Bottom of the lowest band, from local energies, in a tetragonal lattice with space group P4/nmm

A particle in the infinite continuum has H = −∇² + V, where

V = 0.2 C₁ + 0.2 C₂ + 0.5 C₃
C₁ = cos z
C₂ = sin x sin z + sin y sin z
C₃ = sin x sin y cos z

The coordinates are the phases bᵢ·r of the cell's reciprocal basis, so ∇² = ∂x² + ∂y² + 1.5∂z², with energies in units of ħ²b₁²/2m. Reciprocal vectors G = (h, j, l) have integer entries, and |G|² = h² + j² + 1.5l². Bound the least energy E₀, which is measured from V's mean.

Bounds are rounded outwards (lower ones down, upper ones up). Percentages come from the printed numbers.

Term by term V ≥ −(0.2×1 + 0.2×2 + 0.5×1) = −1.1, and subdividing the cell proves V ≥ v = −0.807. To improve on E₀ ≥ −0.807, write H = (∇ + ∇S)†·(∇ + ∇S) + ε, with S real and periodic. Here ε = V + ∇²S − |∇S|² is the local energy of exp(−S). The first term is nonnegative and annihilates exp(−S), so min ε ≤ E₀ ≤ max ε (Barta).

Build S from C₁, C₂ and C₃. Each symmetrized wave C below has −∇²C = tC, so its coefficient in ∇Cᵢ·∇Cⱼ is that in CᵢCⱼ times (tᵢ + tⱼ − t)/2.

wave | t | size at most
C₁ | 1.5 | 1
C₂ | 2.5 | 2
C₃ | 3.5 | 1
C₄ = sin x sin y | 2 | 1
C₅ = cos 2x + cos 2y | 4 | 2
C₆ = cos 2z | 6 | 1
C₇ = sin x sin 2z + sin y sin 2z | 7 | 2
C₈ = cos 2x cos 2y | 8 | 1
C₉ = sin x sin y cos 2z | 8 | 1
C₁₀ = cos 2x cos 2z + cos 2y cos 2z | 10 | 2
C₁₁ = cos 2x sin y sin 2z + sin x cos 2y sin 2z | 11 | 2
C₁₂ = cos 2x cos 2y cos 2z | 14 | 1

C₁² = 1/2 + (1/2) C₆, so |∇C₁|² = 3/4 − (3/4) C₆
C₁C₂ = (1/2) C₇, so ∇C₁·∇C₂ = −(3/4) C₇
C₁C₃ = (1/2) C₄ + (1/2) C₉, so ∇C₁·∇C₃ = (3/4) C₄ − (3/4) C₉
C₂² = 1/2 + C₄ − (1/4) C₅ − (1/2) C₆ − C₉ + (1/4) C₁₀, so |∇C₂|² = 5/4 + (3/2) C₄ − (1/8) C₅ + (1/4) C₆ + (3/2) C₉ − (5/8) C₁₀
C₂C₃ = (1/4) C₇ − (1/4) C₁₁, so ∇C₂·∇C₃ = −(1/8) C₇ + (5/8) C₁₁
C₃² = 1/8 − (1/8) C₅ + (1/8) C₆ + (1/8) C₈ − (1/8) C₁₀ + (1/8) C₁₂, so |∇C₃|² = 7/16 − (3/16) C₅ + (1/16) C₆ − (1/16) C₈ + (3/16) C₁₀ − (7/16) C₁₂

For S = s₁C₁ + s₂C₂ + s₃C₃, ε has mean −0.75 s₁² − 1.25 s₂² − 0.4375 s₃², and its terms include C₁ times 0.2 − 1.5 s₁, C₂ times 0.2 − 2.5 s₂ and C₃ times 0.5 − 3.5 s₃.

The coefficients 2/15, 0.08 and 1/7 would make ∇²S cancel V. Tuned for a term-by-term estimate, S = 0.13 C₁ + 0.08 C₂ + 0.14 C₃ gives
ε = −0.02925 + 0.005 C₁ + 0.01 C₃ − 0.0369 C₄ + 0.004475 C₅ + 0.00985 C₆ + 0.0184 C₇ + 0.001225 C₈ + 0.0177 C₉ + 0.000325 C₁₀ − 0.014 C₁₁ + 0.008575 C₁₂.
The waves add up to at most 0.16365 in size, so E₀ ≥ −0.1929.

Tuned for the true minimum, S = 0.076 C₁ + 0.072 C₂ + 0.15 C₃ gives
ε = −0.02065575 + 0.086 C₁ + 0.02 C₂ − 0.025 C₃ − 0.024876 C₄ + 0.00486675 C₅ + 0.00162975 C₆ + 0.010908 C₇ + 0.00140625 C₈ + 0.009324 C₉ − 0.00097875 C₁₀ − 0.0135 C₁₁ + 0.00984375 C₁₂.
At (π/2, π/2, 3π/2), ε ≈ −0.1166, and subdivision proves −0.1210 ≤ ε ≤ 0.112 everywhere.

Since min ε is concave in S, it can be maximized numerically, and then proved by subdivision. The listed waves join S in order of their terms' sizes in the last ε above. The shortfall is measured from the upper end of −0.0305099 ≤ E₀ ≤ −0.0305098, which Ritz's method and a Schur complement give in 747 fully symmetric functions (the ground state is positive, so it has that symmetry).

waves in S | rounded coefficients of C₁, C₂, C₃ | E₀ ≥ | relative shortfall | time
C₁, C₂ and C₃ | 0.077, 0.072, 0.15 | −0.1202 | 294% | 77 ms
+ C₄, C₁₁ | 0.13, 0.077, 0.14 | −0.0601 | 97% | 0.2 s
+ C₅, C₇, C₁₂ | 0.13, 0.080, 0.14 | −0.0453 | 48% | 1.3 s
+ C₆, C₈, C₉, C₁₀ | 0.13, 0.080, 0.14 | −0.0351 | 15% | 1.9 s
+ 12 more from the previous row's ε | 0.13, 0.080, 0.14 | −0.03110 | 1.9% | 0.9 s
+ 24 more from the previous row's ε | 0.13, 0.080, 0.14 | −0.030538 | 0.092% | 1.9 s

Second-order perturbation theory gives −0.2²×(1/2)/1.5 − 0.2²×(1/2)/2.5 − 0.5²×(1/8)/3.5 ≈ −0.030262, which is provably too high, by about 0.81% of |E₀|.

Scale V by λ, and compare the first row's bound and relative shortfall with those of the Schur complement on the 5 functions of least t, which lowers λV among the rest to a floor proved afresh for each λ. Barta's bounds use the unrounded coefficients.

λ | E₀ at most | floor of λV | rounded coefficients in S | Barta | Schur
0.25 | −0.001892359 | −0.202 | 0.030, 0.020, 0.037 | −0.00911 (381%) | −0.001892386 (0.0014%)
1 | −0.0305098 | −0.807 | 0.077, 0.072, 0.15 | −0.1202 (294%) | −0.030538 (0.092%)
4 | −0.524 | −3.23 | 0.092, 0.22, 0.54 | −1.127 (115%) | −0.574 (9.5%)
16 | −6.28 | −12.9 | 0.02, 0.50, 1.5 | −7.51 (20%) | −10.36 (65%)

Barta's bound is the higher only at λ = 16.